Free energy of a spin-1/2 Heisenberg cluster of seven sites

Quantum spins a, b, c, d, e, f, g of size 1/2 have H = ΣJ S·S′ = a·f + a·g + b·c + b·g + c·d + c·g + d·e + e·f + e·g + f·g. With ħ and Boltzmann's constant 1, bound F = −T ln Z at T = 1.

Bounds are rounded outwards (lower ones down, upper ones up), and the gaps between them come from the printed numbers.

There are 2⁷ = 128 states. With X = S(S + 1) = 3/4, the means mₙ of Hⁿ over them are m₁ = 0, m₂ = ΣJ²XX′/3 = (10×(3/4)²)/3 = 15/8 and, with three triangles, afg, bcg and efg, m₃ = (2/3)ΣΠ(JX) − ΣJ³XX′/6 = (2/3)(3×27/64) − (45/8)/6 = −3/32. Exact integer traces give the next ones as 255/32, −15/8, 5751/128, −1491/64.

Adding angular momenta, (a·f + a·g + f·g) ≥ −3/4, (b·c + b·g + c·g) ≥ −3/4, d·(c + e) ≥ −1 and e·(f + g) ≥ −1, so H ≥ −7/2. Parallel spins give the ceiling 5/2.

Z/128 is the mean over the spectrum of φ(x) = exp(−x), whose derivatives alternate in sign. A Gauss, Radau or Lobatto rule replaces the spectrum by a few weighted nodes with the same first K moments. It fixes none, one or both of those two ends as nodes, and the others are the roots of an orthogonal polynomial. By Hermite's remainder it overestimates Z if it has a node at −7/2, and otherwise underestimates it.
K = 2: Radau gives (15/113) φ(−7/2) + (98/113) φ(15/28) ≈ 4.3959 + 0.5076, so F ≥ −6.442.
   Radau gives (10/13) φ(−3/4) + (3/13) φ(5/2) ≈ 1.6285 + 0.0189, so F ≤ −5.351.
K = 3: Lobatto gives (45/713) φ(−7/2) + 0.7688 φ(−57/220) + (102/607) φ(5/2) ≈ 2.090 + 0.996 + 0.014, so F ≥ −5.984.
   Gauss, from the roots of 40x² + 2x − 75, gives 0.49087 φ((−1 − √3001)/40) + 0.5091 φ((−1 + √3001)/40) ≈ 1.9797 + 0.1327, so F ≤ −5.599.
K = 4: Radau, from the roots of 6528x² − 4988x − 9393, gives 0.03234 φ(−7/2) + 0.5857 φ(−0.8769) + 0.3820 φ(1.641) ≈ 1.071 + 1.408 + 0.074, so F ≥ −5.790.
   Radau, from the roots of 2880x² + 3940x − 2553, gives 0.3038 φ(−1.848) + 0.5837 φ(0.4797) + 0.1125 φ(5/2) ≈ 1.928 + 0.361 + 0.009, so F ≤ −5.684.
K = 5: Lobatto, from the roots of 75748x² + 44152x − 82557, gives 0.01761 φ(−7/2) + 0.4050 φ(−1.375) + 0.4830 φ(0.7925) + 0.09437 φ(5/2) ≈ 0.583 + 1.602 + 0.219 + 0.008, so F ≥ −5.733.
   Gauss, from the roots of x³ + 0.2924x² − 4.235x − 0.4545, gives 0.1965 φ(−2.158) + 0.5583 φ(−0.1068) + 0.2452 φ(1.972) ≈ 1.700 + 0.621 + 0.034, so F ≤ −5.708.
K = 6: Radau, from the roots of x³ − 0.6895x² − 3.485x + 0.9584, gives 0.01122 φ(−7/2) + 0.2939 φ(−1.697) + 0.5046 φ(0.2664) + 0.1903 φ(2.120) ≈ 0.372 + 1.604 + 0.387 + 0.023, so F ≥ −5.722.
   Radau, from the roots of x³ + 1.9769x² − 1.9309x − 1.9478, gives 0.11759 φ(−2.4410) + 0.45386 φ(−0.69086) + 0.3500 φ(1.155) + 0.07853 φ(5/2) ≈ 1.3505 + 0.9056 + 0.1103 + 0.0064, so F ≤ −5.716.

Twenty traces took <0.01 s. Gaps are relative to −T ln 128 − F, which is 0.866 at the last row's midpoint.
K | F ≥ | F ≤ | gap
6 | −5.7212 | −5.7161 | 0.59%
7 | −5.71809 | −5.71728 | 0.094%
8 | −5.71774 | −5.71759 | 0.017%
9 | −5.717651 | −5.717633 | 0.0021%
10 | −5.7176427 | −5.7176403 | 0.00028%
11 | −5.71764095 | −5.71764073 | 2.5×10⁻⁵%
For the lower bound at K = 6, the bond-by-bond floor −15/2 gives −5.7474, and the floor −3.04 from a certified diagonalization gives −5.7195.

The susceptibility has χT = tr M²e^(−H/T)/Z, with M = ΣSᶻ. The same rules bound that trace, on the spectrum weighted by M², and it is divided by the opposite bound on Z. The mean of M² over all states is ΣX/3 = 7/4, that of M²H is (2/9)ΣJXX′ = 5/4, and higher powers of H give 129/32, 769/128, 2371/128, 8495/256. With K = 12:
T | F ≥ | F ≤ | χT ≥ | χT ≤
4 | −19.642 | −19.641 | 1.462 | 1.463
2 | −10.165 | −10.164 | 1.227 | 1.228
1 | −5.718 | −5.717 | 0.894 | 0.895
1/2 | −3.883 | −3.882 | 0.540 | 0.541
1/4 | −3.291 | −3.285 | 0.29 | 0.32